Quenched free energy of a disordered Blume–Capel chain

An infinite chain has spins σ = 0, ±1. A step adds a spin, with weight x^(1 + σσ′) for its bond, times u if it is ±1 or v if it is 0. Steps are independently of type A with v = 4, B with v = 2 or C with v = 1, with probabilities 1/2, 1/4 and 1/4, and x = 3 and u = 1 throughout. Bound γ = lim ⟨ln Z⟩/N = −βf per step.

Bounds are rounded outwards (lower ones down, upper ones up), as are the least and greatest ratios below. Gaps come from the printed numbers.

The state is the last spin, ±1 or 0. From the old state (row) to the new (column), the transfer matrices are A = [10 12; 6 12], B = [10 6; 6 6] and C = [10 3; 6 3].

By Jensen, averaging Z itself bounds γ from above: (1/2)A + (1/4)B + (1/4)C = [40 33; 24 33]/4 has the characteristic polynomial 4λ² − 73λ + 132 and top eigenvalue (73 + √3217)/8 ≈ 16.2148, so γ ≤ 2.7860. Multiplying each type's matrix by some c > 0 only adds ⟨ln c⟩ to γ, but can improve this annealed bound (Morita). Annealing shifts the types' frequencies to 0.600, 0.220 and 0.180, and c = (3, 4, 5) counters that. It gives [150 111; 90 111]/4, with eigenvalue (261 + 3√4609)/8 ≈ 58.0836, and subtracting (1/2) ln 3 + (1/4) ln 4 + (1/4) ln 5 leaves γ ≤ 2.7637. Such weights on runs of 2 and 3 steps give 2.7635593 and 2.7635588. From below, ln Z is convex in the entries' logarithms, so each entry may be replaced by its geometric mean: [10 7.1352; 6 7.1352] has eigenvalue 15.2656, and γ ≥ 2.7256.

End the product of matrices with the column e = (4, 3), which doesn't change γ. A step M after the k steps W multiplies Z by a weighted mean of the ratios of WMe's components to We's, whatever came earlier. So the mean logarithms of the least and greatest ratio bound γ.
k = 0: Ae = (76, 60): 19 to 20; Be = (58, 42): 14 to 29/2; Ce = (49, 33): 11 to 49/4. So (1/2) ln 19 + (1/4) ln 14 + (1/4) ln 11 ≤ γ ≤ (1/2) ln 20 + (1/4) ln(29/2) + (1/4) ln(49/4), or 2.731 ≤ γ ≤ 2.793.
k = 1: AAe = (1480, 1176): 370/19 to 98/5; ABe = (1084, 852): 71/5 to 271/19; ACe = (886, 690): 23/2 to 443/38; BAe = (1120, 816): 560/29 to 136/7; BBe = (832, 600): 100/7 to 416/29; BCe = (688, 492): 82/7 to 344/29; CAe = (940, 636): 940/49 to 212/11; CBe = (706, 474): 158/11 to 706/49; CCe = (589, 393): 131/11 to 589/49. So 2.7599 ≤ γ ≤ 2.7670.
k = 2: AAAe = (28912, 22992): 19.535 to 958/49; AABe = (21064, 16728): 697/49 to 14.233; AACe = (17140, 13596): 1133/98 to 857/74; ABAe = (20992, 16512): 19.365 to 1376/71; ABBe = (15520, 12192): 1016/71 to 14.318; ABCe = (12784, 10032): 836/71 to 11.794; ACAe = (17032, 13272): 19.223 to 19.235; ACBe = (12748, 9924): 14.382 to 14.389; ACCe = (10606, 8250): 275/23 to 11.971; BAAe = (21856, 15936): 683/35 to 332/17; BABe = (15952, 11616): 242/17 to 997/70; BACe = (13000, 9456): 197/17 to 325/28; BBAe = (16096, 11616): 503/26 to 484/25; BBBe = (11920, 8592): 358/25 to 745/52; BBCe = (9832, 7080): 59/5 to 11.818; BCAe = (13216, 9456): 826/43 to 788/41; BCBe = (9904, 7080): 590/41 to 619/43; BCCe = (8248, 5892): 491/41 to 1031/86; CAAe = (18328, 12408): 19.497 to 1034/53; CABe = (13396, 9060): 755/53 to 14.252; CACe = (10930, 7386): 11.613 to 1093/94; CBAe = (13648, 9168): 19.331 to 1528/79; CBBe = (10120, 6792): 1132/79 to 14.335; CBCe = (8356, 5604): 934/79 to 11.836; CCAe = (11308, 7548): 19.198 to 19.207; CCBe = (8482, 5658): 14.396 to 14.401; CCCe = (7069, 4713): 11.992 to 12.002. The unrounded ratios give 2.76314 ≤ γ ≤ 2.76396.

Gaps are relative to the plain annealed bound's excess over the last row's midpoint, 0.0224.
k | sequences | γ ≥ | γ ≤ | gap | time
2 | 27 | 2.76314 | 2.76396 | 3.7% | <0.01 s
3 | 81 | 2.763510 | 2.763604 | 0.42% | <0.01 s
4 | 243 | 2.763553 | 2.763564 | 0.049% | <0.01 s
5 | 729 | 2.7635581 | 2.7635594 | 0.0058% | <0.01 s
6 | 2,187 | 2.76355867 | 2.76355882 | 0.00067% | 0.02 s

The periodic chain ABCA = [30592 41088; 24000 32256] grows at 2.7621 per step, below γ. Long pure stretches, with eigenvalues 11 + √73, 8 + 2√10 and 12, give 2.7731, above γ.